Sharing out the kinetic energy in H₁₄¹³⁺ as a heptagonal prism

Nuclei 1–7 (charge 1) are at height z = 0.48, 0.92 from the z axis, at azimuths 0°, 360/7°, …, 2160/7°; nuclei 8–14 (charge 1) are at height z = −0.48, 0.92 from the z axis, at azimuths 0°, 360/7°, …, 2160/7°. They are held fixed. An electron in ℝ³, at distances r₁, …, r₁₄ from them, has H = −½Δ − 1/r₁ − … − 1/r₁₄ in atomic units. How well do fragments of fewer than 14 nuclei bound its ground energy E from below?

Bounds are rounded outwards (lower ones down, upper ones up), and distances before "or more" down. Gaps, and the percentages of them closed, come from the printed bounds.

The point group D₇h makes all 14 sites equivalent. The distances are
site | to 1–14
1 | 0.798 (×2), 0.96, 1.25 (×2), 1.44 (×2), 1.73 (×2), 1.79 (×2), 2.03 (×2)

If H is an average of Hamiltonians with charges on fewer sites, E is at least the average of their ground energies, since H's ground state is a trial state for each of these fragments. If each fragment's weight is shared among its images under D₇h, it's enough to match the total charge 14 on {1–14}. Single atoms do best with charge 14 each, which gives E ≥ −98. For more sites, a search with linear programs picks weights, and charges in steps of 1. Beyond pairs it skips some sets of sites, favouring the most spread out. Pairs are certified in spheroidal coordinates, larger fragments by Birman–Schwinger.

With nearest-neighbour pairs:
−½Δ − 7/r₁ − 7/r₂ (sites 0.798 apart) ≥ −34.07, weight 1
Its images average to H, so E ≥ −34.07.

With all pairs:
−½Δ − 7/r₁ − 7/r₁₁ (sites 2.03 apart) ≥ −27.95, weight 1
Its images average to H, so E ≥ −27.95.

With triples:
−½Δ − 4/r₁ − 4/r₄ − 4/r₁₃ (sites 1.79, 1.73, 1.73 apart) ≥ −12.87, weight 1/3
−½Δ − 5/r₁ − 5/r₄ − 5/r₁₃ ≥ −18.50, weight 2/3
The charges add up: (1/3)(12) + (2/3)(15) = 14 on {1–14}. So E ≥ −(1/3)(12.87) − (2/3)(18.50) ≥ −16.63.

With quadruples:
−½Δ − 4/r₁ − 4/r₄ − 4/r₉ − 4/r₁₂ (sites 1.79, 1.25, 2.03, 1.73, 1.25, 1.79 apart) ≥ −16.42, weight 1/2
−½Δ − 3/r₁ − 3/r₄ − 3/r₉ − 3/r₁₃ (sites 1.79, 1.25, 1.73, 1.73, 1.73, 1.79 apart) ≥ −11.07, weight 1/2
The charges add up: (1/2)(16) + (1/2)(12) = 14 on {1–14}. So E ≥ −(1/2)(16.42) − (1/2)(11.07) ≥ −13.75.

With quintuples:
−½Δ − 2/r₁ − 2/r₃ − 2/r₅ − 2/r₉ − 2/r₁₃ (sites 1.24 or more apart) ≥ −8.37, weight 1/5
−½Δ − 3/r₁ − 3/r₃ − 3/r₅ − 3/r₉ − 3/r₁₃ ≥ −13.77, weight 4/5
The charges add up: (1/5)(10) + (4/5)(15) = 14 on {1–14}. So E ≥ −(1/5)(8.37) − (4/5)(13.77) ≥ −12.69.

With sextuples:
−½Δ − 2/r₁ − 2/r₃ − 2/r₅ − 2/r₈ − 2/r₁₁ − 2/r₁₃ (sites 0.96 or more apart) ≥ −10.07, weight 2/3
−½Δ − 3/r₁ − 3/r₃ − 3/r₅ − 3/r₈ − 3/r₁₁ − 3/r₁₃ ≥ −16.22, weight 1/3
The charges add up: (2/3)(12) + (1/3)(18) = 14 on {1–14}. So E ≥ −(2/3)(10.07) − (1/3)(16.22) ≥ −12.12.

All 14 nuclei together, with 18 Sturmian shells each, give −11.6158 ≤ E ≤ −11.6141 in 4.7 s. Gaps are measured from −11.6141.
fragments | site sets tried | lower | gap/(−E) | previous gap closed | added time
atoms | 1 | −98 | 744% | – | –
nearest-neighbour pairs | 1 | −34.07 | 193% | 74% | 70 ms
all pairs | 7 | −27.95 | 141% | 27% | 0.3 s
triples | 4 | −16.63 | 43% | 69% | 9.3 s
quadruples | 4 | −13.75 | 18% | 57% | 14 s
quintuples | 4 | −12.69 | 9.3% | 50% | 11 s
sextuples | 4 | −12.12 | 4.4% | 53% | 12 s

By weight, the chosen pairs are 2.03 apart, against 1.46 over all 91 pairs. Searching again without one pair and its equivalents takes −27.95 to −28.41 for {1,11}. The pair bound lets each fragment choose its own state, with these uncertified moments:
state | ⟨−½Δ⟩ | ⟨1/r⟩ at 1–14
{1,11}, charges 7, 7 | 24.5 | 3.75
all 14 | 1.5 | 0.937
On average they pay 24.5 of kinetic energy for 52.5 of attraction, where the real state pays 1.5 for 13.1.

The nuclei repel by at least 68.55, so the −34.07 from nearest-neighbour pairs, unlike the atoms' bound, puts this geometry above −0.5, the energy of hydrogen and 13 distant bare nuclei.